An off-centre donor in a flat parabolic dot

The confinement has ω_x = 0.25 and ω_y = 0.25. In effective atomic units and without spin, H = ½p² + 0.03125(x − 2)² + 0.03125y² − 1/r. Enclose E, the lowest level with even parity under y → −y, in the 2D continuum.

Bounds, including intermediate ones, are rounded outwards (lower ones down, upper ones up), and each ε up to which W ≥ 0 is proved is rounded down. Gaps and percentages come from the printed numbers.

Expanded, H = H₀ − 1/r with H₀ = ½p² + 0.03125r² − 0.125x + 0.125. Its normal modes have Ω = 0.25 along x; Ω = 0.25 along y. So its spectrum in the sector starts at E₀ = 0.25.

Dropping the harmonic terms leaves the Coulomb level n = 1/2, so E ≥ −2. Giving 0.498p² to the attraction puts its level n = 1/2 at −2/0.996. Then H₀ − 0.498p² starts at 0.25·√0.004 ≥ 0.015. Together, E ≥ −1.994. From above, the trial function e^(−λr) with n, abs(m) = 1/2, 0 has ⟨H⟩ = 0.5λ² − 2λ + 0.125 + (3/64)/λ², and λ = 2 gives E ≤ −1.863.

To prove E ≥ ε, show that H − ε has no negative eigenvalue. For a share t of the kinetic energy, write H − ε = [t(p² + λ²)/2 − 1/r] + W. The bracket is diagonal in the Sturmians, which are Coulomb functions with the common exponent λ and ⟨1/r⟩ = 1. Its entries are tλn − 1, with n = radial nodes + |m| + ½, so only the first few are negative. If W ≥ 0, then W ≥ WP(PWP)⁻¹PW for any projector P (Aronszajn), and with P on a few Sturmians that leaves a finite matrix. For one function φ, with w = ⟨s, Wφ⟩ on each Sturmian s, the determinant changes sign, so that one negative eigenvalue is lifted, if ⟨φ, Wφ⟩ + Σw²/(tλn − 1) < 0. Sturmians left out of a table have w = 0.

Take t = 0.957, λ = 2 and ε = −1.866. Then H₀ − 0.4785p² starts at 0.25·√0.043 ≥ 0.051841. That is at least ε + tλ²/2 = 0.048, so W ≥ 0. For the single Sturmian φ with n, abs(m) = 1/2, 0,
  Wφ = [0.043/r − 0.009 + 0.03125r² − 0.125x]φ.
The table has each operator's element between s and φ at λ = 1. By scaling, w is their sum with the weights −0.009/2 = −0.0045, 0.03125/2³ ≈ 0.0039063 and −0.125/2² = −0.03125, plus 0.043 for s = φ.
s (n, abs(m)) | overlap | r² | x | w | tλn − 1 | w²/(tλn − 1)
1/2, 0 | 1/2 | 3/4 | 0 | 0.04368 | −0.043 | −0.04437
3/2, 0 | −1/2 | −9/4 | 0 | −0.006539 | 1.871 | 2.3e-5
3/2, 1 | 0 | 0 | 3/4 | −0.02344 | 1.871 | 2.9e-4
5/2, 0 | 0 | 9/4 | 0 | 0.008789 | 3.785 | 2.0e-5
5/2, 1 | 0 | 0 | −√3/4 | 0.01353 | 3.785 | 4.8e-5
7/2, 0 | 0 | −3/4 | 0 | −0.002930 | 5.699 | 1.5e-6
The last column and ⟨φ, Wφ⟩ = 0.04368 add up to −3.1e-4 < 0. That lifts the bracket's only negative entry, so E ≥ −1.866.

Now P takes all Sturmians with n ≤ N. The upper bound is Rayleigh–Ritz's in the same shells, with its own λ, and both are checked in interval arithmetic.
N | functions | λ | t | lower | upper | gap/binding | seconds, given λ
1/2 | 1 | 2 | 0.957 | −1.86481 | −1.8632 | 7.6e-4 | 0.02
3/2 | 3 | 1.8 | 0.99997 | −1.8646447 | −1.864547 | 4.6e-5 | 0.01
5/2 | 6 | 2 | 0.95 | −1.86463850 | −1.8646344 | 1.9e-6 | 0.01
9/2 | 15 | 2 | 0.95 | −1.8646381610 | −1.8646381568 | 2.0e-9 | 0.02
The binding energy obeys 2.1146381568 ≤ E₀ − E ≤ 2.1146381610, and relative gaps use its lower end. The earlier lower bounds fall short of the best upper one by 6.4% (free atom), 6.1% (shared kinetic energy) and 0.064% (one-function projection).

Perturbation theory from −2 adds 35/256 at first order, and −1.5163e-4 (|m| = 0) and −0.0012817 (|m| = 1) at second order. Its total, −1.8647146, is below the best lower bound by 0.0036% of the binding energy.

At N = 3/2 and λ = 1.8, a small t leaves more Sturmians with tλn < 1, and a large t makes W ≥ 0 fail sooner:
t | 1/(tλ) | W ≥ 0 is proved up to ε = | lower
0.1 | 5.56 | 0.075 | none found
0.2 | 2.78 | −0.101 | none found
0.5 | 1.11 | −0.634 | −1.86483
0.99997 | 0.556 | −1.619 | −1.8646447
0.99998 | 0.556 | −1.619 | −1.8646447

The best Ritz function's moments (uncertified), with the first trial's in brackets, are ⟨1/r⟩ ≈ 4.02 (4.00), ⟨x²⟩ ≈ 0.185 (0.188), ⟨y²⟩ ≈ 0.183 (0.188) and ⟨x⟩ ≈ 0.0195 (0). The weights of abs(m) = 0 and 1 are 0.99945 and 5.5e-4.

Other levels, bounded the same way:
sector | level | lower | upper | level − E ≥ | ≤
odd in y | 1 | 0.0518 | 0.0519 | 1.9164 | 1.9166

Varying the offset, which leaves E₀ the same:
offset | binding at least | at most
0.2 | 2.2371 | 2.2372
1.2 | 2.1938 | 2.1939
2 | 2.1146 | 2.1147
2.6 | 2.0292 | 2.0293